Stacking of close-packed layers, with J₁, J₂, J₃, J₄ and K

An infinite stack of close-packed layers has each layer in position A, B or C, unlike the one below. Let σᵢ = +1 if the step to layer i is A→B, B→C or C→A, and −1 otherwise. The energy is the sum over i of w = −J₁σᵢ₋₁σᵢ − J₂σᵢ₋₂σᵢ − J₃σᵢ₋₃σᵢ − J₄σᵢ₋₄σᵢ − Kσᵢ₋₅σᵢ₋₃σᵢ₋₂σᵢ. Bound the least energy per layer, E₀, over all sequences, for (J₁, J₂, J₃, J₄, K) = (−4, −3, −3, −1, −3) and (−2, −3, −2, −2, −1).

Call a layer h if its two neighbours have the same position, and c otherwise. Then σ changes sign exactly at the h layers, so the letters fix every term. A sequence is a walk v → v′ on 16 states, the last four symbols, and w(x) is the cost of appending x. For any function u, u(v′) − u(v) telescopes, so E₀ ≥ min [w + u(v′) − u(v)] over all steps. Any cycle's mean cost is an upper bound, and the best u reaches the minimum mean cycle.

For (−4, −3, −3, −1, −3), no step is cheaper than appending h to cccc, so E₀ ≥ −4 − 3 − 3 − 1 − 3 = −14. Howard's policy iteration chooses one step p from each state, at first the cheapest. It keeps the best cycle, reroutes the states that miss it, and solves u(v) = w − (cycle mean) + u(v′) along p. The next round takes the steps of least w + u(v′). The table gives each round's p, after rerouting, and its u.

v | w(c) | w(h) | p₁ | u₁ | p₂ | u₂
cccc | 14 | −14 | h | −12 | h | −12
ccch | −6 | 6 | c | −2 | c | −2
cchc | 6 | −6 | h | 0 | h | 0
cchh | 2 | −2 | h | 6 | h | 6
chcc | 6 | −6 | h | 2 | h | 2
chch | 2 | −2 | h | 2 | h | 2
chhc | 2 | −2 | h | 8 | c | 2
chhh | 6 | −6 | h | 4 | h | 4
hccc | 8 | −8 | h | −6 | h | −6
hcch | 0 | 0 | c | 4 | c | 4
hchc | 0 | 0 | c | 6 | c | 6
hchh | 8 | −8 | h | 0 | h | 0
hhcc | 12 | −12 | h | −4 | h | −4
hhch | −4 | 4 | c | 6 | c | 6
hhhc | 8 | −8 | h | 2 | h | 2
hhhh | 0 | 0 | c | 6 | c | 6

Gaps are relative to the full range of the energy per layer, from the minimum to the maximum mean cycle, 18.
Round 1: repeating (hhhhchcchc) = 10H gives E₀ ≤ −4. The worst step, chhc → hhcc, gives E₀ ≥ 2 − 4 − 8 = −10, a gap of 33%.
Round 2: repeating (hhhhchcchc) = 10H gives E₀ ≤ −4. Take u = u₂. Then no excess Δ = w + u(v′) − u(v) + 4 is negative:

v | u | Δ(c) | Δ(h)
cccc | −12 | 18 | 0
ccch | −2 | 0 | 18
cchc | 0 | 12 | 0
cchh | 6 | 2 | 0
chcc | 2 | 2 | 0
chch | 2 | 10 | 0
chhc | 2 | 0 | 6
chhh | 4 | 8 | 0
hccc | −6 | 6 | 0
hcch | 4 | 0 | 6
hchc | 6 | 0 | 0
hchh | 0 | 14 | 0
hhcc | −4 | 14 | 0
hhch | 6 | 0 | 2
hhhc | 2 | 6 | 0
hhhh | 6 | 0 | 4

Δ vanishes along hhhh → hhhc → hhch → hchc → chch → hchh → chhh → hhhh, which repeats (chchhhh), the polytype 14H with layers ABCBABABACABAB, so E₀ = (3J₁ + J₂ − J₃ + J₄ + 5K)/7 = −4. Other cycles, such as (cchchhhhch) = 10H, have no excess either. In all, 11 steps on 10 states lie on such cycles. The largest eigenvalue of their adjacency matrix is the root 1.0859 of x¹⁰ − x³ − 1, whose logarithm, 0.082, is the residual entropy per layer. Now vary J₂ alone. As E₀ is concave, certificates at the crossings and limits (not shown) prove the whole table.

a ground state | E₀ | range
(ch) = 4H | 4 + J₂ | J₂ ≤ −21/2
(cchch) = 15R | (3J₂ − 1)/5 | −21/2 ≤ J₂ ≤ −8
(cchchhhhch) = 10H | (J₂ − 17)/5 | −8 ≤ J₂ ≤ −3
(chchhhh) = 14H | (J₂ − 25)/7 | −3 ≤ J₂ ≤ −11/6
(chhhh) = 15R | (−21 − J₂)/5 | −11/6 ≤ J₂ ≤ 3/2
(h) = 2H | −3 − J₂ | J₂ ≥ 3/2

For (−2, −3, −2, −2, −1), no step is cheaper than appending h to cccc, so E₀ ≥ −2 − 3 − 2 − 2 − 1 = −10.

v | w(c) | w(h) | p₁ | u₁ | p₂ | u₂
cccc | 10 | −10 | h | −12 | h | −100/9
ccch | −6 | 6 | c | −4 | c | −32/9
cchc | 2 | −2 | h | 0 | h | 0
cchh | 2 | −2 | h | −4 | h | −8/9
chcc | 4 | −4 | h | −4 | h | −28/9
chch | 0 | 0 | c | 0 | h | −4/9
chhc | 4 | −4 | h | −4 | h | −16/9
chhh | 0 | 0 | c | −4 | c | −4/3
hccc | 8 | −8 | h | −10 | h | −82/9
hcch | −4 | 4 | c | −2 | c | −14/9
hchc | 0 | 0 | c | −2 | c | −2/3
hchh | 4 | −4 | h | −6 | h | −26/9
hhcc | 6 | −6 | h | −6 | h | −46/9
hhch | −2 | 2 | c | −2 | c | −2/9
hhhc | 6 | −6 | h | −6 | h | −34/9
hhhh | −2 | 2 | c | −6 | c | −10/3

Gaps are relative to the full range, 112/9.
Round 1: repeating (hcchc) = 15R gives E₀ ≤ −2. The worst step, chch → hchh, gives E₀ ≥ −6, a gap of 32%.
Round 2: repeating (hhhchcchc) = 18H gives E₀ ≤ −22/9. Take u = u₂. Then no excess Δ = w + u(v′) − u(v) + 22/9 is negative:

v | u | Δ(c) | Δ(h)
cccc | −100/9 | 112/9 | 0
ccch | −32/9 | 0 | 100/9
cchc | 0 | 4/3 | 0
cchh | −8/9 | 32/9 | 0
chcc | −28/9 | 4/9 | 0
chch | −4/9 | 20/9 | 0
chhc | −16/9 | 28/9 | 0
chhh | −4/3 | 0 | 4/9
hccc | −82/9 | 76/9 | 0
hcch | −14/9 | 0 | 64/9
hchc | −2/3 | 0 | 8/3
hchh | −26/9 | 68/9 | 0
hhcc | −46/9 | 40/9 | 0
hhch | −2/9 | 0 | 16/9
hhhc | −34/9 | 64/9 | 0
hhhh | −10/3 | 0 | 40/9

Δ vanishes along hhch → hchc → chcc → hcch → cchc → chch → hchh → chhh → hhhc → hhch, which repeats (cchchhhch), the polytype 18H with layers ABCACBCBCACBABCBCB, so E₀ = (J₁ + 3J₂ + J₃ + 3J₄ + 3K)/9 = −22/9. No other cycle ties. A cheapest fault, …(cchchhhch) ccchchhhch (cchchhhch)…, pays 4/9 on chcc → hccc. Now vary J₂ alone.

a ground state | E₀ | range
(ch) = 4H | 3 + J₂ | J₂ ≤ −8
(cchch) = 15R | (3J₂ − 1)/5 | −8 ≤ J₂ ≤ −14/3
(cchchhhch) = 18H | (3J₂ − 13)/9 | −14/3 ≤ J₂ ≤ −8/3
(ccchchhhhch) = 33R | (J₂ − 23)/11 | −8/3 ≤ J₂ ≤ −7/4
(chhhh) = 15R | (−13 − J₂)/5 | −7/4 ≤ J₂ ≤ 2
(h) = 2H | −1 − J₂ | J₂ ≥ 2